The spin of five strongly repelling electrons on a six-site cluster with nine bonds

The six sites have one orbital each, and the nine bonds are 1–2–3–4–5–6, 1–4, 1–6, 3–5 and 3–6. The Hamiltonian is H = −t Σ hᵢⱼ + U Σ nᵢ↑nᵢ↓, where hᵢⱼ = Σσ (c†ᵢσ cⱼσ + h.c.) hops along a bond. Here t = 1, so energies are in units of t.

This finite Hubbard model holds five electrons, and E(S) is its lowest energy with total spin S. Which spin does the ground state have at large U, and from which U on can that be proved?

Each U that suffices for the proof is rounded up, as are bounds marked ≤. Ratios come from the printed numbers.

The one-electron levels are −3.09217, −0.70198, 0 (twice), 1.28552 and 2.50862. The fully polarized state fills the lowest five, for an energy of −2.5086 at any U. There is one hole, and the product of the matrix elements −t is negative around the loop through sites 3, 4 and 5, so Nagaoka's sign condition fails. Let T be the hopping, P project on states with no doubly occupied site, and Q = 1 − P. At U = ∞ only PTP is left.

S | multiplets in P | in Q | lowest of T | lowest of PTP
1/2 | 30 | 180 | −7.5883 | −2.7475
3/2 | 24 | 60 | −6.8863 | −2.8549
5/2 | 6 | 0 | −2.5086 | −2.5086

The quartet wins at U = ∞, and since that state feels no repulsion, its energy E* ≈ −2.8549 is an upper bound at every U. For another spin, let γ be the height of PTP above E*, and κ the depth of T below E*, so that Q(H − E*)Q ≥ U − κ. With B = QTP, the Schur complement shows that this spin lies above E* once U > κ + ‖B(PTP − E*)⁻¹B†‖, and more crudely once U > κ + ‖B‖²/γ. For S = 1/2 the crude value is about 4.7334 + 19.363/0.1074. Keeping all of QHQ gives the exact U at which the spin passes E*. Each value is rounded up and verified (0.04 s in all), and covers every larger U. S = 5/2 has no states in Q, and stays above E*.

S | κ | γ | ‖B‖² | U that suffices: crude | with the resolvent | with all of QHQ
1/2 | 4.7334 | 0.1074 | 19.363 | 186 | 134 | 128

So the ground state is a quartet for every U ≥ 128. The crude test asks for 1.45 times that, and the resolvent for 1.05 times. The quartet's own energy is lower at finite U, and an upper bound found at one U holds for all smaller U. Using it in place of E* extends the proof a step at a time.

from U | E(3/2) ≤ | first other spin to reach it | proved down to U
128 | −2.9426 | 1/2 | 69.8
69.8 | −3.0159 | 1/2 | 50.6
50.6 | −3.0770 | 1/2 | 41.1
41.1 | −3.1283 | 1/2 | 35.5
35.5 | −3.1712 | 1/2 | 31.8
31.8 | −3.2077 | 1/2 | 29.3
29.3 | −3.2375 | 1/2 | 27.5
27.5 | −3.2622 | 1/2 | 26.1

Together these prove S = 3/2 for all U ≥ 26.1, where we stop. Uncertified values of E(S) − E*, for the spins that depend on U, are:

U | S = 1/2 | S = 3/2
5 | −2.069 | −1.851
10 | −1.173 | −1.066
20 | −0.559 | −0.557
50 | −0.164 | −0.225
100 | −0.029 | −0.112
200 | 0.039 | −0.056
500 | 0.080 | −0.022

Other electron numbers N < 6 go the same way.

N | E* | other S | κ | γ | ‖B‖² | U with the resolvent | with all of QHQ
2 | −4.9537 (S = 0) | 1 | −1.1596 | 1.1596 | 0.00 | 0 | 0
3 | −4.8960 (S = 1/2) | 3/2 | −1.1019 | 1.1019 | 0.00 | 0 | 0
4 | −4.1630 (S = 1) | 0 | 3.4253 | 0.2595 | 18.22 | 53.2 | 47.2
4 | the same | 2 | −0.3689 | 0.3689 | 0.00 | 0 | 0